Stability against breakup of charges (+2, −2, +3, −1, −2) of masses (10, 2, 1.5, 1, 1)

Five point charges move in continuous three-dimensional space, with H = Σ pᵢ²/2mᵢ + Σᵢ<ⱼ qᵢqⱼ/rᵢⱼ and ħ = 1. Particles 1 to 5 have charges +2, −2, +3, −1, −2 and masses 10, 2, 1.5, 1, 1. E is the bottom of the spectrum, at zero total momentum. Labels such as 12 name groups of particles. Is there a bound state, and by how much?

All bounds are rounded outwards (lower ones down, upper ones up), with T rounded up. Percentages come from the printed numbers and, except the first trial function's, are rounded down.

By the HVZ theorem the continuum starts at the lowest breakup into two fragments. A trial energy proves binding only against lower bounds on those. A fragment with no attraction counts as 0, and a pair with attraction −g/r and ν = 1/mᵢ + 1/mⱼ has −g²/(2ν). Triples are bounded below by a verified local energy (Barta) or by their pairs, and quadruples by a splitting into triples. Upper bounds come from Gaussians or from their own breakups. Rounded outwards:
12: g = 4, ν = 0.6, energy [−13.3334, −13.3333]
14: g = 2, ν = 1.1, energy [−1.8182, −1.8181]
15: g = 4, ν = 1.1, energy [−7.2728, −7.2727]
23: g = 6, ν = 7/6, energy [−15.4286, −15.4285]
34: g = 3, ν = 5/3, energy −2.7
35: g = 6, ν = 5/3, energy −10.8
123: [−15.4588, −15.4285], not shown to be below its pair 23
124: [−13.3556, −13.3333], not shown to be below its pair 12
125: [−13.3570, −13.3333], not shown to be below its pair 12
134: [−2.7061, −2.7000], not shown to be below its pair 34
135: [−10.8185, −10.8000], not shown to be below its pair 35
145: [−7.2840, −7.2727], not shown to be below its pair 15
234: [−15.8687, −15.8399], at least 2.6% below its pair 23
235: [−17.7357, −17.6891], at least 14% below its pair 23
345: [−11.2569, −11.2309], at least 3.9% below its pair 35
1234: [−18.1278, −17.2467]
1235: [−27.1980, −24.3526]
1245: [−13.3535, −13.3333]
1345: [−12.7183, −12.6181]
2345: [−17.8472, −17.6891]

The breakups are:
fragments | their charges | energy
345 + 12 | 0, 0 | [−24.5903, −24.5642]
1235 + 4 | +1, −1 | [−27.1980, −24.3526]
124 + 35 | −1, +1 | [−24.1556, −24.1333]
234 + 15 | 0, 0 | [−23.1415, −23.1126]
145 + 23 | −1, +1 | [−22.7126, −22.7012]
235 + 14 | −1, +1 | [−19.5539, −19.5072]
2345 + 1 | −2, +2 | [−17.8472, −17.6891]
1234 + 5 | +2, −2 | [−18.1278, −17.2467]
125 + 34 | −2, +2 | [−16.0570, −16.0333]
123 + 45 | +3, −3 | [−15.4588, −15.4285]
1245 + 3 | −3, +3 | [−13.3535, −13.3333]
1345 + 2 | +2, −2 | [−12.7183, −12.6181]
135 + 24 | +3, −3 | [−10.8185, −10.8000]
134 + 25 | +4, −4 | [−2.7061, −2.7000]
245 + 13 | −5, +5 | 0
The threshold is in [−27.1980, −24.5642]. If the lowest breakup has oppositely charged fragments, their 1/r tail binds them. So it's enough to get below the breakups whose fragments aren't oppositely charged, which lie at or above −24.5903 (345 + 12).

A first trial function is exp(−Σ aᵢⱼrᵢⱼ²), with a₁₂ = 13, a₁₄ = 0.025, a₁₅ = 0.026, a₂₃ = 0.050, a₃₄ = 0.10, a₃₅ = 3.6 and the rest zero. Its kinetic energy is (3/2)Σaν ≈ (3/2)(13 × 0.6 + 0.025 × 1.1 + 0.026 × 1.1 + 0.050 × 7/6 + 0.10 × 5/3 + 3.6 × 5/3) ≈ 21.12. Each ⟨1/r⟩ is √(8/(πΩ)), where Ω is the pair's resistance in a network of conductances aᵢⱼ: Ω₁₂ = 0.07678, Ω₁₃ = 10.46, Ω₁₄ = 14.69, Ω₁₅ = 10.58, Ω₂₃ = 10.45, Ω₂₄ = 14.71, Ω₂₅ = 10.58, Ω₃₄ = 8.418, Ω₃₅ = 0.2763, Ω₄₅ = 8.665. The potential energy is −4 × 5.759 + 6 × 0.4934 − 2 × 0.4164 − 4 × 0.4906 − 6 × 0.4936 + 2 × 0.4161 + 4 × 0.4906 − 3 × 0.5500 − 6 × 3.036 + 2 × 0.5421 ≈ −41.82. The total, about −20.70, is 24% short of −27.1980.

Sums of such Gaussians, with every aᵢⱼ locally optimized as a random search adds terms, under a growing cap on their widths, give in ball arithmetic the upper bounds U. Margins are relative, and rounded down.
Gaussians | U | margin below −27.1980 | below −24.5642 (no proof) | seconds
1 | −20.78 | −23.6% | −15.5% | 0.06
4 | −23.94 | −12.0% | −2.55% | 0.3
12 | −24.45 | −10.2% | −0.465% | 0.9
35 | −24.5521 | −9.73% | −0.0493% | 1.7
100 | −24.5634 | −9.69% | −0.00326% | 4.3
300 | −24.8972 | −8.46% | 1.35% | 22

U first passes −24.5903 with 300 Gaussians, so the system is bound. But U doesn't get below −27.1980, so no least binding energy is proved. A separate splitting of H into triples gives E ≥ −30.068, so the binding energy is at most 5.51.

In the last trial state (⟨1/r⟩ is rounded so as to raise the energy, and ⟨r⟩ is uncertified):
pairs | qᵢqⱼ | ⟨1/r⟩ | ⟨r⟩ | ⟨r⟩ of the pair alone
12 | −4 | 5.5876 | 0.294 | 0.225
13 | +6 | 1.8922 | 0.713 | –
14 | −2 | 1.0022 | 1.46 | 0.825
15 | −4 | 2.2443 | 0.703 | 0.413
23 | −6 | 2.7337 | 0.650 | 0.292
24 | +2 | 0.96173 | 1.48 | –
25 | +4 | 1.8775 | 0.747 | –
34 | −3 | 1.0353 | 1.46 | 0.833
35 | −6 | 3.2686 | 0.462 | 0.417
45 | +2 | 0.93617 | 1.51 | –
Its potential energy is thus V ≤ −49.792, and its kinetic energy is found to be T ≤ 18.648/m₁ + 19.588/m₂ + 8.9488/m₃ + 0.61454/m₄ + 6.6583/m₅. For other masses the same state, best dilated, gives E ≤ −V²/(4T). That proves binding if it's below each breakup whose fragments don't have opposite charges, since a 1/r tail binds any that do. For a fragment of three or more, lighter particles keep the lower bound, and ones f times as heavy at worst multiply it by f. For example:
change | T | E ≤ | those breakups ≥ | verdict
m₁ × 0.8 | 25.364 | −24.436 | −24.057 (12 + 345) | bound
m₁ × 1.25 | 24.525 | −25.272 | −25.051 (12 + 345) | bound
m₂ × 0.8 | 27.347 | −22.664 | −23.142 (15 + 234) | undecided
m₂ × 1.25 | 22.939 | −27.019 | −27.257 (12 + 345) | undecided
m₃ × 0.8 | 26.389 | −23.487 | −24.591 (12 + 345) | undecided
m₃ × 1.25 | 23.705 | −26.146 | −27.405 (12 + 345) | undecided
m₄ × 0.8 | 25.052 | −24.740 | −24.591 (12 + 345) | bound
m₄ × 1.25 | 24.775 | −25.017 | −27.405 (12 + 345) | undecided
m₅ × 0.8 | 26.563 | −23.333 | −24.591 (12 + 345) | undecided
m₅ × 1.25 | 23.566 | −26.301 | −27.405 (12 + 345) | undecided